Thermal correlation of the spin-½ anisotropic XY antiferromagnet in a field on the hyperoctagon lattice at T = 10

The infinite hyperoctagon lattice has sites A, B, C and D in each cell (x,y,z). The bonds are A–B, A–C(1,0,0), A–D(0,0,−1), B–C, B–D, C–D(0,1,0) and their translates, where a bare letter means cell 0. Each site has Pauli matrices X, Y, Z, and H is the sum of 2 XᵢXⱼ + YᵢYⱼ over bonds and −3 Zᵢ over sites. Bound ⟨X₁X₂⟩, where spin 1 is on A and spin 2 is on B, in any equilibrium state at temperature T = 10 that has all of H's symmetries.

Bounds are rounded outwards (lower ones down, upper ones up), unless marked "about". Gaps come from the printed numbers.

In equilibrium no local operator a can lower the free energy, which gives the energy–entropy balance ⟨a†[H,a]⟩/T ≥ ⟨a†a⟩ ln(⟨a†a⟩/⟨aa†⟩). The right side is convex, and so at least its tangent (1 + t)⟨a†a⟩ − c⟨aa†⟩ whenever c ≥ eᵗ.

Number the nearby sites 3 = C(1,0,0), 4 = D(0,0,−1), 5 = C, 6 = D. Then [H, X₁] = −2iZ₁Y₂ − 2iZ₁Y₃ − 2iZ₁Y₄ − 6iY₁ and [H, Z₁] = −4iY₁X₂ + 2iX₁Y₂ − 4iY₁X₃ + 2iX₁Y₃ − 4iY₁X₄ + 2iX₁Y₄, and so on. Symmetry, with complex conjugation, reduces the averages needed below to m₁ = ⟨X₁X₂⟩, m₂ = ⟨Z₁⟩, m₃ = ⟨Y₁Y₂⟩, m₄ = ⟨X₂X₃⟩, m₅ = ⟨Z₁Z₂⟩, m₆ = ⟨Y₂Y₃⟩, m₇ = ⟨Z₁Y₂Y₃⟩, m₈ = ⟨Z₁X₂X₃⟩, m₉ = ⟨Y₁Y₂Z₃⟩ and m₁₀ = ⟨X₁X₂Z₃⟩. Each inequality is scaled to whole numbers.

For a lower bound:
a = −Y₁Y₂ + Z₁Z₂ has ⟨a†a⟩ = 2 + 2m₁, ⟨aa†⟩ = 2 + 2m₁ and ⟨a†[H,a]⟩ = −32m₁ + 12m₂ − 8m₃ − 32m₄, and with t = 0, c = 1 gives −8m₁ + 3m₂ − 2m₃ − 8m₄ ≥ 0.
a = −iY₂ + X₁Z₂ + iY₁ − Z₁X₂ has ⟨a†a⟩ = 4 − 4m₁ − 4m₃ − 4m₅, ⟨aa†⟩ = 4 + 4m₁ − 4m₃ + 4m₅ and ⟨a†[H,a]⟩ = 16 − 48m₁ − 32m₃ + 32m₄ − 16m₅ + 16m₆, and with t = 1, c = 11/4 gives 23 + 71m₁ − 31m₃ + 16m₄ + 87m₅ + 8m₆ ≥ 0.
a = X₂ − iY₂ + X₁Z₂ has ⟨a†a⟩ = 3 − 2m₁ + 2m₂, ⟨aa†⟩ = 3 + 2m₁ − 2m₂ and ⟨a†[H,a]⟩ = 20 − 30m₁ + 24m₂ − 20m₃ + 16m₄ − 4m₇ + 8m₈, and with t = 3/2, c = 9/2 gives 40 + 55m₁ − 58m₂ − 10m₃ + 8m₄ − 2m₇ + 4m₈ ≥ 0.
a = Z₂ − iX₁Y₂ + iY₁X₂ − Z₁ has ⟨a†a⟩ = 4 − 4m₁ − 4m₃ − 4m₅, ⟨aa†⟩ = 4 + 4m₁ + 4m₃ − 4m₅ and ⟨a†[H,a]⟩ = 24 − 56m₁ − 40m₃ + 32m₄ − 24m₅ + 16m₆, and with t = 3/2, c = 9/2 gives 13 + 28m₁ + 30m₃ + 4m₄ − 13m₅ + 2m₆ ≥ 0.
a = −iY₂ + X₁Z₂ − iY₁ + Z₁X₂ has ⟨a†a⟩ = 4 − 4m₁ + 4m₃ + 4m₅, ⟨aa†⟩ = 4 + 4m₁ + 4m₃ − 4m₅ and ⟨a†[H,a]⟩ = 16 − 48m₁ + 48m₂ + 32m₄ + 16m₅ − 16m₆, and with t = 3/2, c = 9/2 gives 12 + 29m₁ + 6m₂ + 10m₃ + 4m₄ − 33m₅ − 2m₆ ≥ 0.
Added with weights 63, 16, 7, 10, 38, these make 1234 + 2399m₁ + 11m₂ − 12m₃ + 8m₅ + 72m₆ − 14m₇ + 28m₈ ≥ 0. As no m exceeds 1 in size, m₁ ≥ −1379/2399, about −0.575.

For an upper bound:
a = Z₂ + X₁X₂ + Z₁ − Z₁Z₂ has ⟨a†a⟩ = 4 − 4m₂ + 2m₃ + 2m₅, ⟨aa†⟩ = 4 − 4m₂ + 2m₃ + 2m₅ and ⟨a†[H,a]⟩ = −48m₁ + 16m₂ − 8m₃ − 16m₆ + 8m₇ + 16m₈ + 16m₉ + 32m₁₀, and with t = 0, c = 1 gives −6m₁ + 2m₂ − m₃ − 2m₆ + m₇ + 2m₈ + 2m₉ + 4m₁₀ ≥ 0.
a = Z₂ + iX₁Y₂ + Z₁ has ⟨a†a⟩ = 3 + 2m₁ − 2m₃ + 2m₅, ⟨aa†⟩ = 3 − 2m₁ + 2m₃ + 2m₅ and ⟨a†[H,a]⟩ = −4 − 32m₁ + 12m₂ − 10m₃ − 16m₄ − 4m₅ + 8m₆, and with t = 1/4, c = 9/7 gives −41 − 1158m₁ + 168m₂ + 570m₃ − 224m₄ − 46m₅ + 112m₆ ≥ 0.
a = −iY₂ − X₁Z₂ + iY₁Z₂ has ⟨a†a⟩ = 3 + 2m₁ + 2m₂, ⟨aa†⟩ = 3 − 2m₁ − 2m₂ and ⟨a†[H,a]⟩ = 4 − 34m₁ + 12m₂ − 8m₃ − 16m₄ − 4m₇ + 8m₈ − 8m₉ − 16m₁₀, and with t = 1/4, c = 9/7 gives 71 − 1186m₁ − 542m₂ − 112m₃ − 224m₄ − 56m₇ + 112m₈ − 112m₉ − 224m₁₀ ≥ 0.
a = −iY₂ − X₁Z₂ + iY₁Z₂ − iZ₁Y₂ has ⟨a†a⟩ = 4 + 4m₂, ⟨aa†⟩ = 4 − 4m₁ and ⟨a†[H,a]⟩ = 4 − 56m₁ + 12m₂ − 20m₃ + 16m₄ + 8m₅ + 16m₈ − 8m₉ − 32m₁₀, and with t = 1/4, c = 9/7 gives 19 − 376m₁ − 133m₂ − 70m₃ + 56m₄ + 28m₅ + 56m₈ − 28m₉ − 112m₁₀ ≥ 0.
a = Z₂ + iX₁Y₂ − Y₁Y₂ − Z₁Z₂ has ⟨a†a⟩ = 4 − 4m₂, ⟨aa†⟩ = 4 − 4m₁ and ⟨a†[H,a]⟩ = −20 − 56m₁ + 28m₂ − 20m₃ + 16m₄ − 8m₅ − 16m₈ + 8m₉ + 32m₁₀, and with t = −1/4, c = 11/14 gives −65 − 306m₁ + 203m₂ − 70m₃ + 56m₄ − 28m₅ − 56m₈ + 28m₉ + 112m₁₀ ≥ 0.
Added with weights 105, 3, 2, 10, 10, these make −441 − 13296m₁ + 330m₂ − 19m₃ − 138m₅ + 126m₆ − 7m₇ + 434m₈ − 14m₉ − 28m₁₀ ≥ 0. As no m exceeds 1 in size, m₁ ≤ 655/13296, about 0.049.

Imposing this for every a on k connected sites, at 12 equally spaced t up to ±1.1, with stationarity and positive density matrices on k + 1 sites, is a semidefinite program. Gaps are relative to the size of the last interval's midpoint, −0.213.
k | shapes of k sites | unknown averages | m₁ ≥ | m₁ ≤ | gap | time
1 | 1 | 4 | −1.000 | 0.151 | 540% | 0.09 s
2 | 1 | 12 | −0.444 | −0.051 | 185% | 0.2 s
3 | 1 | 74 | −0.320 | −0.105 | 101% | 2 s

At k = 3, the range is [−0.840, 0.840] without the balance inequalities, [−0.780, −0.098] with only the negative t, [−0.325, −0.090] with only the positive t, and [−0.328, −0.104] with four t up to ±0.9. Leaving out stationarity gives [−0.332, −0.097]. At other temperatures, with the t spaced to suit, it is [−0.057, −0.044] at T = 40, [−0.130, −0.075] at T = 20, [−0.644, −0.115] at T = 5 and [−0.809, −0.102] at T = 5/2.